He⁺ in a hard sphere with an electric field and a magnetic field

In atomic units and without spin, H = ½(p + A)² − 2/r + 6z, with A = 5(−y, x, 0), in the continuum ball r < 1, with ψ = 0 at its wall. Enclose E, the lowest level with L_z = −1. Levels are counted within that sector.

Bounds are rounded outwards (lower ones and floors down, upper ones up). Gaps come from the printed numbers.

Split off U = 6z + 12.5(x² + y²), which is at least −6 in the ball. The rest, including 5L_z, separates, and local energies bound its first levels:
level | orbital | at least | with U = −6
1 | 2p | 1.30 | −4.70
2 | 3d | 8.31 | 2.31
3 | 4f | 16.36 | 10.36
4 | 3p | 20.07 | 14.07

Try f = r(1 − r)Y(1, −1), where Y(ℓ, m) are normalized spherical harmonics with Condon–Shortley signs.
  zY(1, −1) = r[(√5/5)Y(2, −1)], and ⟨r⟩ = 5/8.
  (x² + y²)Y(1, −1) = r²[(4/5)Y(1, −1) − (2√14/35)Y(3, −1)], and ⟨r²⟩ = 5/12.
With ⟨½p²⟩ = 21/2 and ⟨1/r⟩ = 7/4, E ≤ 10.5 − 3.5 − 5 + 25/6 ≤ 6.17, and the variance is 60.03. Temple's bound E ≥ ⟨H⟩ − variance/(ρ − ⟨H⟩) needs a floor ρ under level 2 but above ⟨H⟩, and 2.31 is too low.

To raise it, replace U by sU − 6(1 − s), so that every level rises with s. A floor ρ for one level then stays valid at larger s. There, each negative root of (H − ρ)v = μ(H − ρ)²v in a basis gives a floor ρ + 1/μ for one of the levels below (Lehmann). With 105 polynomials, and each s chosen beforehand from their Ritz values:
s | floor used | new floors, from level 1 | seconds, given the matrices
0.35 | 14.07 for level 4 | −1.45, 5.44, 13.55 | 0.005
1 | 13.55 for level 3 | 4.18, 11.09 | 0.005
With ρ = 11.09 as the floor for level 2, the single function f gives about 6.167 − 60.03/4.923, so E ≥ −7. Two orthogonal functions, each normalized, do better:
function | row of H | row of H² | coefficient
r(1 − r)Y(1, −1) | 6.167, 5.809 | 98.061, 309.214 | 30
r(1 − r)(r − 5/8)Y(1, −1) | 5.809, 27.155 | 309.214, 1375.926 | −7
That mixture has ⟨H⟩ ≈ 4441.115/949 ≈ 4.680, ⟨H²⟩ ≈ 25805.394/949 ≈ 27.192 and variance 5.29, so 3.85 ≤ E ≤ 4.68.

Lehmann's lower bound is Temple's for the best mixture. Here it and Ritz's upper bound use polynomials in r, x, y and z that vanish at the wall, and Δ ≈ 6.91 is the distance to level 2.
degree | functions | Lehmann from 11.09 | Ritz | gap/Δ | seconds, given the matrices
2 | 1 | −7 | 7 | 2.0 | 0.003
3 | 3 | 3.88 | 4.43 | 0.080 | 0.003
4 | 6 | 3.96 | 4.24 | 0.041 | 0.004
5 | 10 | 4.174 | 4.192 | 0.0026 | 0.003
6 | 15 | 4.1853 | 4.1871 | 2.6e-4 | 0.004
8 | 28 | 4.186575 | 4.186608 | 4.8e-6 | 0.005
10 | 45 | 4.18660534 | 4.18660548 | 2.0e-8 | 0.006
The first floor, 2.31, is below E itself.

The best function has ⟨z⟩ ≈ −0.131 (f has 0) and ⟨x² + y²⟩ ≈ 0.242 (f has 0.333), and its largest weights are 0.93545 on Y(1, −1), 0.05537 on Y(2, −1), 0.00873 on Y(3, −1), 4.2e-4 on Y(4, −1) and 2.8e-5 on Y(5, −1) (uncertified).

Scaling the applied fields:
factor | steps in s | level 2's floor before | after | lower | upper
0.1 | 0 | 12.21 | 12.21 | 5.8355 | 5.8356
0.3 | 1 | 10.01 | 12.07 | 5.0855 | 5.0856
0.7 | 1 | 5.61 | 11.20 | 4.2818 | 4.2819
1 | 2 | 2.31 | 11.09 | 4.1866 | 4.1867
1.3 | 3 | −0.99 | 11.34 | 4.3999 | 4.4000